Sums of squares for a spin-½ chain with YXY, XX, X and Z terms

Each site n ∈ ℤ has a spin ½, with Pauli matrices Xₙ, Yₙ, Zₙ, and

H = Σₙ [−YₙXₙ₊₁Yₙ₊₂ + XₙXₙ₊₁ + 0.5 Xₙ − 0.25 Zₙ].

Bound the ground-state energy per site, e, by writing H as a constant plus squares.

Bounds are rounded outwards (lower ones down, upper ones up), but values after ≈ are rounded to the nearest. Gaps come from the printed numbers.

Term by term, e ≥ −2.75. Anticommuting terms do better: (−Y₁X₂Y₃ + X₁X₂ − 0.25Z₁)² = 2.0625, which leaves 0.5X₁, so e ≥ −√2.0625 − 0.5 ≥ −1.937.

A square A†A has a nonnegative mean, and a Pauli string's lies in [−1, 1]. Write ≃ for equality once summed over translates.
A = 10 + 2X₃ − 2Z₃ + 7X₂X₃ − 7Y₁X₂Y₃ has A†A = 206 + 28X₂ + 40X₃ − 40Z₃ + 140X₂X₃ − 140Y₁X₂Y₃ ≃ 206 + 68X₁ − 40Z₁ + 140X₁X₂ − 140Y₁X₂Y₃.
The summand of H is then ≃ (1/140) A†A − 103/70 + (1/70) X₁ + (1/28) Z₁, so e ≥ −103/70 − 1/70 − 1/28 = −213/140 ≈ −1.5214.

A better choice:
B = 12 + 3X₃ − 2Z₃ + 5X₂X₃ + 5X₃X₄ − 8Y₁X₂Y₃ has B†B = 271 + 30X₂ + 72X₃ − 48Z₃ + 30X₄ + 120X₂X₃ + 120X₃X₄ + 50X₂X₄ − 192Y₁X₂Y₃ ≃ 271 + 132X₁ − 48Z₁ + 240X₁X₂ + 50X₁X₃ − 192Y₁X₂Y₃.
C = 12 + X₃ − 2Z₃ + 5X₂X₃ − 5X₁X₃ − 8Y₃X₄Y₅ has C†C = 263 − 10X₁ + 10X₂ + 24X₃ − 48Z₃ − 50X₁X₂ + 120X₂X₃ − 120X₁X₃ − 192Y₃X₄Y₅ ≃ 263 + 24X₁ − 48Z₁ + 70X₁X₂ − 120X₁X₃ − 192Y₁X₂Y₃.
The summand of H is then ≃ 0.00368 B†B + 0.00153 C†C − 1.39967 − 0.02248 X₁ + 0.00008 Z₁ + 0.0097 X₁X₂ − 0.0004 X₁X₃ + 0.00032 Y₁X₂Y₃, so e ≥ −1.43265, after subtracting the sizes of the leftover strings.

A better choice:
D = 12 + 3X₃ − 2Z₃ + 5X₂X₃ + 4X₃X₄ + 4iZ₁Y₃ − 10Y₁X₂Y₃ has D†D = 314 + 30X₂ + 72X₃ − 48Z₃ + 24X₄ + 80X₁X₂ + 120X₂X₃ + 96X₃X₄ − 16Z₁X₃ − 24Z₁Z₃ + 40X₂X₄ − 240Y₁X₂Y₃ − 40Z₁X₂Z₃ − 32Z₁Z₃X₄ ≃ 314 + 126X₁ − 48Z₁ + 296X₁X₂ + 40X₁X₃ − 16Z₁X₃ − 24Z₁Z₃ − 240Y₁X₂Y₃ − 40Z₁X₂Z₃ − 32Z₁Z₃X₄.
E = 12 + 3X₃ − 2Z₃ + 5X₂X₃ + 5X₃X₄ − 3iZ₁Y₃ − 8Y₃X₄Y₅ has E†E = 280 + 30X₂ + 72X₃ − 48Z₃ + 30X₄ + 120X₂X₃ + 120X₃X₄ + 12Z₁X₃ + 18Z₁Z₃ + 50X₂X₄ + 30Z₁X₂Z₃ − 192Y₃X₄Y₅ + 30Z₁Z₃X₄ ≃ 280 + 132X₁ − 48Z₁ + 240X₁X₂ + 50X₁X₃ + 12Z₁X₃ + 18Z₁Z₃ − 192Y₁X₂Y₃ + 30Z₁X₂Z₃ + 30Z₁Z₃X₄.
F = 9 + X₃ − 2Z₃ + 3X₂X₃ − 4X₁X₃ − iZ₁Y₃ − 6Y₃X₄Y₅ has F†F = 148 − 8X₁ + 6X₂ + 18X₃ − 36Z₃ − 24X₁X₂ + 54X₂X₃ − 72X₁X₃ + 4Z₁X₃ + 2Z₁Z₃ + 6Z₁X₂Z₃ − 108Y₃X₄Y₅ ≃ 148 + 16X₁ − 36Z₁ + 30X₁X₂ − 72X₁X₃ + 4Z₁X₃ + 2Z₁Z₃ − 108Y₁X₂Y₃ + 6Z₁X₂Z₃.
The summand of H is then ≃ 0.00169 D†D + 0.00181 E†E + 0.0022 F†F − 1.36306 + 0.01294 X₁ − 0.0028 Z₁ − 0.00064 X₁X₂ + 0.0003 X₁X₃ − 0.00348 Z₁X₃ + 0.00358 Z₁Z₃ − 0.00928 Y₁X₂Y₃ + 0.0001 Z₁X₂Z₃ − 0.00022 Z₁Z₃X₄, so e ≥ −1.3964, after subtracting the sizes of the leftover strings.

Matrix-product states of bond dimension χ give e ≤ −1.101 (χ = 2), −1.173 (χ = 4), −1.180 (χ = 8), −1.18799 (χ = 16) and −1.190 (χ = 32). From its unrounded means, the best has ⟨D†D⟩ = 28.3, ⟨E†E⟩ = 39 and ⟨F†F⟩ = 28. With their weights these contribute 0.048 + 0.071 + 0.062 = 0.181 to its excess of about 0.206 over −1.3964, and the leftover strings the rest. The best product state found has −1.045, which puts the correlation energy at about 0.145. Gaps to −1.190 below are fractions of that.

A semidefinite program finds the best squares built from all strings, of limited length, in a window of sites, with leftover terms of H bounded by their size:

most factors | most sites spanned | window | strings | e ≥ | gap | time
1 | 1 | 4 | 13 | −2.053 | 595% | 0.02 s
1 | 1 | 12 | 37 | −2.051 | 594% | 0.04 s
2 | 2 | 4 | 40 | −1.442 | 174% | 0.04 s
2 | 2 | 10 | 112 | −1.335 | 100% | 0.4 s
2 | 3 | 6 | 100 | −1.290 | 69% | 0.3 s
3 | 3 | 4 | 112 | −1.442 | 174% | 0.2 s
3 | 3 | 6 | 208 | −1.256 | 46% | 3 s
2 | 3 | 10 | 184 | −1.275 | 59% | 2 s

So −1.256 ≤ e ≤ −1.190. The lower bound comes from the row (3, 3, 6), by a separate certificate that is not printed. The row (2, 3, 6) falls from −1.290 to −1.321 when the squares may not use Yₙ anywhere, −1.312 without XₙXₙ₊₂, −1.311 without XₙXₙ₊₁, −1.302 without Zₙ, −1.300 without YₙZₙ₊₂, −1.300 without ZₙYₙ₊₂, −1.295 without YₙXₙ₊₁ and −1.295 without XₙYₙ₊₁. Other strings, which it uses no more than these, were not tested.

uncertified mean | best row's optimum | trial state
YₙXₙ₊₁Yₙ₊₂ | 0.629 | 0.736
XₙXₙ₊₁ | −0.557 | −0.372
Xₙ | −0.084 | −0.110
Zₙ | 0.104 | 0.105
XₙXₙ₊₂ | 0.599 | 0.312
ZₙXₙ₊₂ | −0.017 | −0.022
ZₙZₙ₊₂ | 0.059 | 0.020
ZₙXₙ₊₁Zₙ₊₂ | −0.272 | −0.142
ZₙZₙ₊₂Xₙ₊₃ | −0.211 | −0.067